Ising model on the stuffed honeycomb lattice, with J₁, J₁′, J₂, J₄ and h

The infinite stuffed honeycomb lattice consists of the integer points (x, y), of type A where x − y is divisible by 3 and B elsewhere, with metric R² = x² + xy + y². Each site has a spin σ = ±1, and H = Σ J σᵢσⱼ − Σ h σᵢ, counting each pair once, with couplings labelled by symmetry class.

class | R² | example | pairs per site
1 | 1 | (0,0) to (1,0), A–B | 2
1′ | 1 | (1,0) to (0,1), B–B | 1
2 | 3 | (2,0) to (0,1), B–B | 2
4 | 7 | (0,0) to (2,1), A–B | 4

Bound the ground-state energy per site, E₀, for (J₁, J₁′, J₂, J₄, h) = (3, 1, 1, −1, 13), (3, 3, 1, −1, 17) and (5, −3, 2, −1, 1).

With spatial averages M = ⟨σ⟩ and C = ⟨σᵢσⱼ⟩, the energy per site is E = 2J₁C₁ + J₁′C₁′ + 2J₂C₂ + 4J₄C₄ − (1/3)hM_A − (2/3)hM_B. An inequality that holds in every state of a small cluster can be averaged over all the cluster's symmetry images. That makes it a linear constraint on these moments in any configuration, periodic or not. Below, a, b, c, … are the values on a cluster's sites, in order, and brackets give the classes of their pairs. Each step adds a constraint that the last optimum violates, and minimizes E again. The steps were picked from a wider search, with the final certificate known.

For (3, 1, 1, −1, 13), E = −(13/3)M_A − (26/3)M_B + 6C₁ + C₁′ + 2C₂ − 4C₄. Term by term, E ≥ −26 at the moments (M_A, M_B, C₁, C₁′, C₂, C₄) = (1, 1, −1, −1, −1, 1).
On the pair a (0,0), b (1,0) [types AB; in class 1], L₁ = ⟨(1−a)(1−b)⟩ = 1 − M_A − M_B + C₁ ≥ 0. It was −2 at the last optimum; now linear programming gives E ≥ −52/3 at (−1, 1, −1, −1, −1, 1).
On (2,0), (0,1) [types BB; in class 2], L₂ = ⟨(1−a)(1−b)⟩ = 1 − 2M_B + C₂ ≥ 0. It was −2; now E ≥ −40/3 at (−1, 1, −1, −1, 1, 1).
On (1,0), (0,1) [types BB; in class 1′], L₃ = ⟨(1−a)(1−b)⟩ = 1 − 2M_B + C₁′ ≥ 0. It was −2; now E ≥ −13 at (0, 0, −1, −1, −1, 1).
On the triangle a (1,−1), b (3,0), c (0,1) [types BAB; ac in class 2; ab, bc in 4], ⟨(a−b+c)²⟩ = 3 + 2C₂ − 4C₄ ≥ 1, as the sum is odd, so L₄ = 1 + C₂ − 2C₄ ≥ 0. It was −2; now E ≥ −34/3 at (−1, 1, −1, 1, 1, 1).
On (0,0), (1,0), (2,1) [types ABB; ab in 1; bc in 2; ac in 4], (a+b−c)² ≥ 1 gives L₅ = 1 + C₁ − C₂ − C₄ ≥ 0. It was −2; now E ≥ −88/9 at (−1/3, 1/3, −1, −1/3, −1/3, 1/3).
On (0,0), (1,0), (0,1) [types ABB; ab, ac in 1; bc in 1′], (a+b+c)² ≥ 1 gives L₆ = 1 + 2C₁ + C₁′ ≥ 0. It was −4/3; now E ≥ −28/3 at (0, 1/2, −1/2, 0, 0, 1/2).
On a (0,0), b (1,0), c (1,1), d (−2,3) [types ABAB; ab, bc in 1; ac in a further class 2′, with R² = 3; ad, cd in 4; bd in a further class 5, with R² = 9], ⟨(a+b+c−d−1)²⟩ = 5 − 4M_A + 4C₁ − 4C₄ + 2C₂′ − 2C₅ ≥ 1, so 2 − 2M_A + 2C₁ − 2C₄ + C₂′ − C₅ ≥ 0. On a (1,−2), b (−1,0), c (0,0), d (2,0), e (0,1) [types ABABB; bc, ce in 1; be, de in 2; ac in 2′; ab, cd in a further class 3, with R² = 4; ad, ae in 4; bd in 5], ⟨(b+c+d+e−a−2)²⟩ = 9 − 12M_B + 4C₁ + 4C₂ − 4C₄ − 2C₂′ + 2C₅ ≥ 1, so 4 − 6M_B + 2C₁ + 2C₂ − 2C₄ − C₂′ + C₅ ≥ 0. Adding these two cancels C₂′ and C₅ and leaves 6 − 2M_A − 6M_B + 4C₁ + 2C₂ − 4C₄ ≥ 0, or L₇ = 3 − M_A − 3M_B + 2C₁ + C₂ − 2C₄ ≥ 0. It was −1/2; now E ≥ −26/3 at (1/3, 1/3, −1/3, −1/3, −1/3, 1/3).
On a (0,0), b (1,0), c (2,0), d (−1,1), e (0,1), f (1,1), g (2,1), k (−1,2), l (0,2) [types ABBBBABAB], add these lines, whose means follow the arrows:
  2k − 4a − 9f → −11M_A
  −4(d + e + l) − 6(c + g) − 9b → −33M_B
  3(bf + cf + fg) + ab + ad + ae + dk + ef + ek + fl + kl → 17C₁
  3(bc + cg) + be + de + el → 9C₁′
  3bg + bd + bl + dl → 6C₂
  −3(ck + gk) → −6C₄
  af + ak − 2fk → 0, in class 2′
  al + df − 2bk → 0, in class 3
Over 2⁹ states the least sum is −22, so L₈ = 22 − 11M_A − 33M_B + 17C₁ + 9C₁′ + 6C₂ − 6C₄ ≥ 0. It was −16/3; now E ≥ −25/3 at (2/3, 2/3, 1/3, 1/3, 5/9, 7/9).
On (0,0), (2,1), (1,2) [types ABB; bc in 1′; ab, ac in 4], (b+c−a)² ≥ 1 gives L₉ = 1 + C₁′ − 2C₄ ≥ 0. It was −2/9; now E ≥ −58/7 at (5/7, 5/7, 3/7, 3/7, 3/7, 5/7).
The certificate is E + 58/7 = (97/42)L₁ + (1/7)L₃ + (1/3)L₄ + (26/21)L₇ + (1/14)L₈ + (3/14)L₉, in which no term is negative. From above, a search of periodic cells suggests σ = −1 only where x − 2y ≡ 0 mod 7 (21-site √7×√7 cell). Per cell 12 of 42, 6 of 21, 12 of 42 and 12 of 84 pairs are antiparallel, which matches the optimum, so E₀ = −58/7.
Relative to the ordering energy (a uniformly random configuration’s energy minus this one’s), 58/7, the gap went 214%, 109%, 61%, 57%, 37%, 18%, 13%, 4.6%, 0.57%, 0, and dropping one constraint reopens it to 17% (L₁), 1.9% (L₄), 5.2% (L₇), 4.6% (L₈) or 0.57% (L₉). Dropping just L₃ costs nothing. As C₁′ = 3/7 − (5/7)L₁ − (5/7)L₃ − (6/7)L₇ + (1/7)L₈ + (3/7)L₉, any configuration within ε of E₀ has 3/7 − 5ε ≤ C₁′ ≤ 3/7 + 2ε.

For (3, 3, 1, −1, 17), E = −(17/3)M_A − (34/3)M_B + 6C₁ + 3C₁′ + 2C₂ − 4C₄. With L₁ to L₉, E ≥ −31/3 at (1, 1/2, 1/2, 0, 0, 1/2).
The certificate is E + 31/3 = (55/12)L₁ + 2L₃ + (3/2)L₄ + (1/12)L₈ + (1/4)L₉ + (1/6)(1 − M_A). Take σ = −1 only at (0,1), (2,1), with periods (2,2), (−2,4) (12-site 2×2 cell). Per cell 6 of 24, 6 of 12, 12 of 24 and 12 of 48 pairs are antiparallel, which matches the optimum, so E₀ = −31/3.
Relative to the ordering energy, 31/3, dropping one constraint reopens the gap to 6.3% (L₁), 3.2% (L₃), 3.2% (L₈) or 3.2% (L₉). Dropping just L₄ costs nothing. The simpler choice of σ = +1 everywhere has moments (1, 1, 1, 1, 1, 1), so the certificate's nonzero term is L₈ = 4, and it lies (1/12)·4 = 1/3 above the lower bound.

For (5, −3, 2, −1, 1), E = −(1/3)M_A − (2/3)M_B + 10C₁ − 3C₁′ + 4C₂ − 4C₄. With L₁ to L₉, E ≥ −17 at (0, 0, −1, 1, −1, 0).
On (−1,0), (0,0), (0,1) [types BAB; ab, bc in 1; ac in 2], (a+b+c)² ≥ 1 gives L₁₀ = 1 + 2C₁ + C₂ ≥ 0. It was −2; now E ≥ −41/4 at (1/4, 1/4, −1/2, 1, 0, 1/2).
On (1,0), (2,0), (0,1) [types BBB; ab, ac in 1′; bc in 2], (b+c−a)² ≥ 1 gives L₁₁ = 1 − 2C₁′ + C₂ ≥ 0. It was −1; now E ≥ −35/4 at (1/4, 1/4, −1/2, 1/2, 0, 1/2).
On a (1,−1), b (2,−1), c (−1,0), d (0,0), e (1,0), f (2,0), g (0,1), k (1,1) [types BABABBBA], add:
  −2(b + d + k) → −6M_A
  −2(a + f + g) → −6M_B
  6cd + 2(ab + ad + be + bf + de + dg + ek + fk + gk) → 24C₁
  −2(ae + ef + eg) → −6C₁′
  2(af + ag + fg) → 6C₂
  −3(bc + ck) → −6C₄
  2bk − (bd + dk) → 0, in class 2′
Over 2⁸ states the least sum is −18, so L₁₂ = 3 − M_A − M_B + 4C₁ − C₁′ + C₂ − C₄ ≥ 0. It was −1/2; now E ≥ −26/3 at (−1/2, 1/2, −1/2, 1/2, 0, 1/2).
On (−1,0), (0,0), (1,1) [types BAA; ab in 1; bc in 2′; ac in 4], (a+b−c)² ≥ 1 gives 1 + C₁ − C₄ − C₂′ ≥ 0. On (3,0), (0,1), (1,3) [types ABB; ab, ac in 4; bc in a further class 4′, with R² = 7], (b+c−a)² ≥ 1 gives 1 − 2C₄ + C₄′ ≥ 0. On a (1,−2), b (0,−1), c (0,0), d (1,0), e (2,0) [types ABABB; ab, bc, cd in 1; de in 1′; bd in 2; ac in 2′; ad, ce in 3; ae in 4; be in 4′], ⟨(a+b+c+d−e)²⟩ = 5 + 6C₁ − 2C₁′ + 2C₂ − 2C₄ + 2C₂′ − 2C₄′ ≥ 1, so 2 + 3C₁ − C₁′ + C₂ − C₄ + C₂′ − C₄′ ≥ 0. Adding these three cancels C₂′ and C₄′ and leaves L₁₃ = 4 + 4C₁ − C₁′ + C₂ − 4C₄ ≥ 0. It was −1/2; now E ≥ −224/27 at (−5/9, 5/9, −5/9, 5/9, 1/9, 1/3).
On a (3,−2), b (1,−1), c (2,−1), d (−1,0), e (0,0), f (1,0), g (2,0), k (0,1), l (1,1), m (2,1), o (0,2) [types BBABABBBABB], add:
  3f − 3(a + b + d + m + o) → −12M_B
  7(bc + be) + 6(cg + ek) + 4(lm + lo) + 3(ac + de) + 2fl → 42C₁
  −5(bf + fg + fk) − 6(gm + ko) → −27C₁′
  6(bg + bk) + 3gk + 2(fm + fo + mo) → 21C₂
  −3(ae + cd) − 6(co + em) → −18C₄
  4ce − 2(cl + el) → 0, in class 2′
  4(ck + eg) − 2bl − 3(cm + eo) → 0, in class 3
  3(am + do) − 3(bm + bo) → 0, in class 4′
Over 2¹¹ states the least sum is −42, so L₁₄ = 14 − 4M_B + 14C₁ − 9C₁′ + 7C₂ − 6C₄ ≥ 0. It was −20/9; now E ≥ −73/9 at (0, 0, −5/9, 5/9, 1/9, 1/3).
The certificate is E + 73/9 = (7/18)L₅ + (13/6)L₁₀ + (11/18)L₁₁ + (1/3)L₁₂ + (25/36)L₁₃ + (1/12)L₁₄. Take σ = −1 only at (0,0), (1,0), (2,0), (0,1), (2,1), (0,2), (1,2), (2,2), (1,4), with periods (3,−3), (3,3) (18-site cell). Per cell 28 of 36, 4 of 18, 16 of 36 and 24 of 72 pairs are antiparallel, which matches the optimum, so E₀ = −73/9.
Relative to the ordering energy, 73/9, the gap went 110%, 26%, 7.9%, 6.8%, 2.3%, 0, and dropping one constraint reopens it to 4.8% (L₅), 18% (L₁₀), 6.8% (L₁₁), 1.8% (L₁₂), 4.3% (L₁₃) or 2.3% (L₁₄). For general couplings the multipliers are (16J₁ − 8J₁′ − 32J₂ + 24J₄ − 9h)/18 on L₅, (6J₁ + 12J₄ − 5h)/6 on L₁₀, (2J₁ − 10J₁′ − 4J₂ + 12J₄ − 9h)/18 on L₁₁, h/3 on L₁₂, (4J₁′ + 16J₂ − 8J₁ − 48J₄ − 3h)/36 on L₁₃ and h/12 on L₁₄. Varying h alone, the proof holds for 0 ≤ h ≤ 16/9.

The searches whose results were kept took 1 s.